8 + 1 unequal charges on the sphere S² with the Coulomb repulsion 1/r

9 classical particles lie on the unit sphere in ℝ³: 8 of kind A with charge q = 1 and 1 of kind B with charge q = 3. A pair at chord distance r has the energy qq′ times 1/r. Enclose the lowest total energy E₀.

Bounds are rounded outwards (lower ones down, upper ones up). Unless stated otherwise, gaps come from the printed bounds.

With t = x·y = 1 − r²/2, two unit charges have f(t) = 1/(2 − 2t)^(1/2). The zonal polynomials of S² are P₁ = t, P₂ = (3t² − 1)/2, P₃ = (5t³ − 3t)/2, P₄ = (35t⁴ − 30t² + 3)/8, … By the addition theorem, Σ_ij z_i z_j P_k(t_ij) ≥ 0 for any weights z.

First take z = q. Then any h = Σ c_k P_k ≤ f with c₁, c₂, … ≥ 0 gives E₀ ≥ [121c₀ − 17h(1)]/2, as Σq = 11 and Σq² = 17. That is the Delsarte–Yudin problem for M = 121/17 ≈ 7.118 equal particles. If their low multipoles vanished, a particle's partners would have Σ t^j = M⟨t^j⟩ − 1, with the uniform average ⟨t^j⟩, that is −1, 1.3725, −1, 0.4235, … The best h of degree m touches f at the nodes t of their Gauss or Radau rule, with weights w, and proves 8.5 Σ w f. The table uses the unrounded t and w.
m | t (w) | f(t) | lower bound
1 | −0.163 (6.12) | 0.6556 | 34.08
2 | −1 (1.35), 0.073 (4.77) | 0.5000, 0.7343 | 35.50
3 | −0.792 (2.04), 0.151 (4.08) | 0.5282, 0.7673 | 35.757

A single h touches f at the same t for all pairs, whatever their charges. Instead give pairs of the kinds a and b their own h_ab = c_ab + Σ G_k[a, b] P_k ≤ f. If the matrices G_k are positive semidefinite, each multipole term T_k = ½ Σ_ij q_i q_j G_k[a_i, a_j] P_k(t_ij) is nonnegative, and E is a constant plus Σ_pairs qq′(f − h_ab) + Σ T_k. A certificate of degree 3, checked in interval arithmetic, is
h_AA = 0.8137 + 0.49 P₁ + 0.236 P₂ + 0.081 P₃
h_AB = 0.7656 + 0.367 P₁ + 0.118 P₂ + 0.017 P₃
The lone B has no pair of its own, and G_k[B, B] = 0.275, 0.059, 0.004. The G_k pass an exact positivity test, with determinants 6.1×10⁻⁵, 0, 3.5×10⁻⁵. The constant is qq′c_ab for each pair, less ½q² Σ_k G_k[a, a] for each particle:
E₀ ≥ 28 × 0.8137 + 24 × 0.7656 − 4 × 0.807 − 4.5 × 0.338 = 36.409.

Semidefinite programs give the best certificates. The middle columns are the dual optimum's nearest shell with at least 0.05 partners, as t (partners), and are uncertified.
degree | A around A | A around B | lower bound | seconds
1 | −0.053 (7) | −0.28 (8) | 34.29 | 0.07
2 | 0.233 (5.41) | −0.128 (6.51) | 35.894 | 0.1
3 | 0.382 (4.07) | −0.101 (6.4) | 36.419 | 0.2
4 | 0.386 (3.86) | 0.024 (5.07) | 36.5118 | 0.2
7 | 0.388 (3.84) | 0.024 (5.08) | 36.5132 | 0.3
14 | 0.389 (3.82) | 0.023 (5.09) | 36.5144 | 0.6

The best of 800 numerical descents (point group Cs) has its nearest pairs in these ranges (up to four in a row).
pairs | t (partners) | energy of all such pairs
A around A | 0.51 to 0.43 (1.75), 0.35 to 0.31 (1.5), 0.15 to 0.12 (0.75), −0.3 (0.5) | 20.98275
A around B | 0.09 to 0.04 (4), −0.07 (1), −0.74 (1), −0.81 (2) | 15.59826
So 36.5144 ≤ E₀ ≤ 36.5811. Relative to the correlation energy (the 15.42 saved over random positions), the gap is 5.3% with a single h of degree 3, and with matrices 15% at degree 1, 4.5% at 2, 1.1% at 3, 0.45% at 4, 0.44% at 7 and 0.43% at 14.

From unrounded values, the last gap comes from f − h on AA pairs (40%), T₃ (19%), T₄ (13%), T₇ (10%) and other terms, each no larger (18% in all). In the degree-14 certificate, the top eigenvectors of G₁, G₂, …, times the charges, weight a B 2.17, 1.31, 0.26, −1.1 times as much as an A, against the charge ratio 3.